A lower bound worked in full for HMgSiH₂ with Si–H2 at 3 Å, (3e, 3o)

The model geometry is Cs, with these bond lengths in Å: Mg–Si 2.53; Mg–H1 1.71; Si–H2, Si–H3 1.49. Angles: Si–Mg–H1 180°, H2–Si–Mg 125°, H2–Si–H3 107°. From there Si–H2 is set to 3 Å, the pieces moving rigidly. H is the Coulomb Hamiltonian of 3 electrons in the 3 natural orbitals of a doublet CASSCF/cc-pVDZ solution, with 13 inner orbitals kept full.

Orbitals (main atomic weights):
1: σ(Si–H2); H2 1s 52%, Si 3p 40%
2: Si 3p
3: σ*(Si–H2); H2 1s 47%, Si 3p 43%

With E_pq = Σ_σ a†_pσ a_qσ, and leaving out the constant energy of the nuclei and inner orbitals, H = Σ h_pq E_pq + ½ Σ (pq|rs)(E_pq E_rs − δ_qr E_ps). The integrals below, rounded to whole millihartrees (mEh), define this finite model, whose lower bounds say nothing about the continuum. Those not related to them by permutation symmetry are zero.
h₁₁ = −872, h₂₂ = −727, h₃₃ = −783, h₁₂ = −8, h₁₃ = −24, h₂₃ = 13
(11|11) = 357, (22|22) = 335, (33|33) = 356, (11|22) = 224, (11|33) = 351, (22|33) = 240
(12|12) = 10, (13|13) = 148, (23|23) = 13
(11|12) = −2, (11|13) = 74, (11|23) = −8, (12|13) = −7, (12|22) = 7, (12|23) = −11, (12|33) = −2, (13|22) = −70, (13|23) = −6, (13|33) = 62, (22|23) = −1, (23|33) = −6

Enclose its lowest doublet energy E by a trial state and a certificate short enough to check.

Energy bounds are rounded outwards (lower ones down, upper ones up), and floors on eigenvalues and the certificate's constant are rounded down. Gaps come from the printed energies.

The determinant Φ with occupations |210⟩ has E₀ = 2h₁₁ + h₂₂ + (11|11) + 2(11|22) − (12|12) = −1676. These orthogonal functions have its spin:
E₃₁²Φ/2, with coupling to Φ (13|13) = 148, lies −2h₁₁ + 2h₃₃ − (11|11) + (33|33) − 2(11|22) + 2(22|33) + (12|12) − (23|23) = 206 above it
E₃₂E₂₁Φ, with squared norm 2 and coupling to Φ h₁₃ + (11|13) + (12|23) + (13|22) = −31
On Φ and these, H − E₀ has the lower triangle [0; 148, 206; −31, −10, 86]. The coefficients 1, −0.51, 0.11 give E ≤ −1676 − 102.0368/1.2843 ≤ −1755.44. Full CI, which is numerically exact, gives E ≤ −1759.808, so the correlation energy E₀ − E is 83.808 mEh.

On 3 electrons, H is a sum over pairs of K = (h + h′)/2 + v, where h and h′ act on the pair's two electrons and v is their repulsion. A doublet has on average 1.5 singlet and 1.5 triplet pairs. Each costs at least K's lowest eigenvalue for its spin (the D condition). The normalized pair 11 has 2×(−872)/2 + 357 = −515.0, and 12 has (−872 − 727)/2 + 224 ± 10. Here are K's blocks, as rounded lower triangles, each with a floor on its eigenvalues that was proved by exact elimination.
Singlet 11, 12, 13, 22, 23, 33: [−515.0; −8.5, −565.5; 87.7, −8.5, −328.5; 10.0, 4.2, −15.6, −392.0; −9.9, −93.0, −12.0, 7.8, −502.0; 148.0, −8.5, 70.7, 13.0, 0.7, −427.0] ≥ −636.7
Triplet 12, 13, 23: [−585.5; 5.5, −624.5; 71.0, 0, −528.0] ≥ −635.3
So E ≥ −1.5×636.7 − 1.5×635.3 = −1908.0, a gap of 177% of the correlation energy.

Holes give the Q condition. The full shell has the Fock elements F₁₁ = −872 + 357 + 2×224 − 10 + 2×351 − 148 = 477, F₂₂ = −727 + 335 + 2×224 − 10 + 2×240 − 13 = 513, F₃₃ = −783 + 356 + 2×351 − 148 + 2×240 − 13 = 594, F₁₂ = −1, F₁₃ = −17 and F₂₃ = −3, and the energy tr(h + F) = −798. Its 3 holes have −F for h and the same repulsion, and form 1.5 singlet and 1.5 triplet pairs.
Singlet 11, 12, 13, 22, 23, 33: [−120.0; −2.1, −261.0; 116.7, −13.5, −36.5; 10.0, 10.6, −15.6, −178.0; −9.9, −72.5, −7.5, 0.7, −300.5; 148.0, −8.5, 99.7, 13.0, −6.4, −238.0] ≥ −357.5
Triplet 12, 13, 23: [−281.0; 0.5, −332.5; 50.5, 4.5, −326.5] ≥ −359.6
So E ≥ −798 − 1.5×357.5 − 1.5×359.6 ≥ −1873.7, a gap of 136%.

Subtracting squares first does better. Let γ_pq = ⟨E_pq⟩ and Γ_pq,rs = Σ_στ ⟨a†_pσ a†_qτ a_sτ a_rσ⟩ = Γ_qp,sr = Γ_rs,pq in a real state, so that ⟨H⟩ = Σ h_pq γ_pq + ½ Σ (pr|qs) Γ_pq,rs. ‖B‖² is ⟨B†B⟩ summed over any spin components, and P†_pq = a†_p↑a†_q↓ + a†_q↑a†_p↓ (one term if p = q).
s₁ = ‖P†₁₁ + 0.72P†₁₃ + 0.54P†₃₃ − 0.06P†₁₂‖² = 2.3356 − 1.522γ₁₁ − 0.0036γ₂₂ − 0.81γ₃₃ + 0.12γ₁₂ − 2.2176γ₁₃ + 0.0864γ₂₃ + 0.5Γ₁₁,₁₁ + 0.0036Γ₁₂,₁₂ + 0.0036Γ₁₂,₂₁ + 0.5184Γ₁₃,₁₃ + 0.5184Γ₁₃,₃₁ + 0.1458Γ₃₃,₃₃ − 0.12Γ₁₁,₁₂ + 1.44Γ₁₁,₁₃ + 0.54Γ₁₁,₃₃ − 0.0864Γ₁₂,₁₃ − 0.0864Γ₁₂,₃₁ − 0.0648Γ₁₂,₃₃ + 0.7776Γ₁₃,₃₃
s₂ = ‖P†₁₃ − 0.57P†₁₁ − 0.29P†₃₃ − 0.12P†₁₂‖² = 2.4378 − 1.3393γ₁₁ − 0.0144γ₂₂ − 1.0841γ₃₃ − 0.1368γ₁₂ + 1.72γ₁₃ + 0.24γ₂₃ + 0.16245Γ₁₁,₁₁ + 0.0144Γ₁₂,₁₂ + 0.0144Γ₁₂,₂₁ + Γ₁₃,₁₃ + Γ₁₃,₃₁ + 0.04205Γ₃₃,₃₃ + 0.1368Γ₁₁,₁₂ − 1.14Γ₁₁,₁₃ + 0.1653Γ₁₁,₃₃ − 0.24Γ₁₂,₁₃ − 0.24Γ₁₂,₃₁ + 0.0696Γ₁₂,₃₃ − 0.58Γ₁₃,₃₃
s₃ = ‖P†₂₂ + 0.58P†₁₂ − 0.3P†₂₃‖² = 1.8528 − 0.3364γ₁₁ − 1.4264γ₂₂ − 0.09γ₃₃ − 1.16γ₁₂ + 0.348γ₁₃ + 0.6γ₂₃ + 0.3364Γ₁₂,₁₂ + 0.3364Γ₁₂,₂₁ + 0.5Γ₂₂,₂₂ + 0.09Γ₂₃,₂₃ + 0.09Γ₂₃,₃₂ + 1.16Γ₁₂,₂₂ − 0.348Γ₁₂,₂₃ − 0.348Γ₁₂,₃₂ − 0.6Γ₂₂,₂₃
s₄ = ‖P†₁₂ − 0.71P†₂₂ − 0.44P†₂₃‖² = 2.8913 − γ₁₁ − 1.6977γ₂₂ − 0.1936γ₃₃ + 1.42γ₁₂ + 0.88γ₁₃ − 0.6248γ₂₃ + Γ₁₂,₁₂ + Γ₁₂,₂₁ + 0.25205Γ₂₂,₂₂ + 0.1936Γ₂₃,₂₃ + 0.1936Γ₂₃,₃₂ − 1.42Γ₁₂,₂₂ − 0.88Γ₁₂,₂₃ − 0.88Γ₁₂,₃₂ + 0.6248Γ₂₂,₂₃

In ⟨H⟩ − 146.1s₁ − 18.7s₂ − 14.7s₃ − 3.1s₄, these coefficients change:
constant: −2.3356×146.1 − 2.4378×18.7 − 1.8528×14.7 − 2.8913×3.1 ≥ −423.02
γ₁₁: −872 + 1.522×146.1 + 1.3393×18.7 + 0.3364×14.7 + 3.1 ≈ −616.55
γ₂₂: −727 + 0.0036×146.1 + 0.0144×18.7 + 1.4264×14.7 + 1.6977×3.1 ≈ −699.97
γ₃₃: −783 + 0.81×146.1 + 1.0841×18.7 + 0.09×14.7 + 0.1936×3.1 ≈ −642.46
γ₁₂: −16 − 0.12×146.1 + 0.1368×18.7 + 1.16×14.7 − 1.42×3.1 ≈ −18.32
γ₁₃: −48 + 2.2176×146.1 − 1.72×18.7 − 0.348×14.7 − 0.88×3.1 ≈ 235.98
γ₂₃: 26 − 0.0864×146.1 − 0.24×18.7 − 0.6×14.7 + 0.6248×3.1 ≈ 2.01
Γ₁₁,₁₁: 178.5 − 0.5×146.1 − 0.16245×18.7 ≈ 102.41
Γ₁₂,₁₂: 224 − 0.0036×146.1 − 0.0144×18.7 − 0.3364×14.7 − 3.1 ≈ 215.16
Γ₁₂,₂₁: 10 − 0.0036×146.1 − 0.0144×18.7 − 0.3364×14.7 − 3.1 ≈ 1.16
Γ₁₃,₁₃: 351 − 0.5184×146.1 − 18.7 ≈ 256.56
Γ₁₃,₃₁: 148 − 0.5184×146.1 − 18.7 ≈ 53.56
Γ₂₂,₂₂: 167.5 − 0.5×14.7 − 0.25205×3.1 ≈ 159.37
Γ₂₃,₂₃: 240 − 0.09×14.7 − 0.1936×3.1 ≈ 238.08
Γ₂₃,₃₂: 13 − 0.09×14.7 − 0.1936×3.1 ≈ 11.08
Γ₃₃,₃₃: 178 − 0.1458×146.1 − 0.04205×18.7 ≈ 155.91
Γ₁₁,₁₂: −4 + 0.12×146.1 − 0.1368×18.7 ≈ 10.97
Γ₁₁,₁₃: 148 − 1.44×146.1 + 1.14×18.7 ≈ −41.07
Γ₁₁,₃₃: 148 − 0.54×146.1 − 0.1653×18.7 ≈ 66.01
Γ₁₂,₁₃: −16 + 0.0864×146.1 + 0.24×18.7 ≈ 1.11
Γ₁₂,₂₂: 14 − 1.16×14.7 + 1.42×3.1 = 1.35
Γ₁₂,₂₃: −22 + 0.348×14.7 + 0.88×3.1 ≈ −14.16
Γ₁₂,₃₁: −14 + 0.0864×146.1 + 0.24×18.7 ≈ 3.11
Γ₁₂,₃₂: −140 + 0.348×14.7 + 0.88×3.1 ≈ −132.16
Γ₁₂,₃₃: −12 + 0.0648×146.1 − 0.0696×18.7 ≈ −3.83
Γ₁₃,₃₃: 124 − 0.7776×146.1 + 0.58×18.7 ≈ 21.24
Γ₂₂,₂₃: −2 + 0.6×14.7 − 0.6248×3.1 ≈ 4.88
Sharing each, unrounded, among its equal moments gives new integrals, and a new K.
Singlet 11, 12, 13, 22, 23, 33: [−411.72; 1.28, −441.94; 54.39, 2.61, −319.38; 10.00, −5.52, −15.56, −381.24; −9.90, −14.16, −12.58, 4.16, −422.06; 66.01, −2.71, 98.45, 13.00, −7.78, −330.64] ≥ −449.71
Triplet 12, 13, 23: [−444.26; −0.50, −426.50; 0.00, −0.58, −444.22] ≥ −444.29
So E ≥ −423.02 − 1.5×449.71 − 1.5×444.29 = −1764.02, a gap of 5.0%, and with the short trial state −1764.02 ≤ E ≤ −1755.44.

What each square buys, with the weights optimized afresh each time:
square | E ≥ with those up to it | E ≥ with all but it
s₁ | −1776.1 | −1898.0
s₂ | −1772.9 | −1773.3
s₃ | −1764.7 | −1772.9
s₄ | −1764.0 | −1764.7

A semidefinite program over all squares of aa, a†a† and a†a (DQG) certifies −1762.44 (a gap of 3.1%, in 0.01 s). Adding T1 and T2′, the sums of two squares of cubic operators whose three-electron terms cancel, gives −1759.809 (exact but for rounding).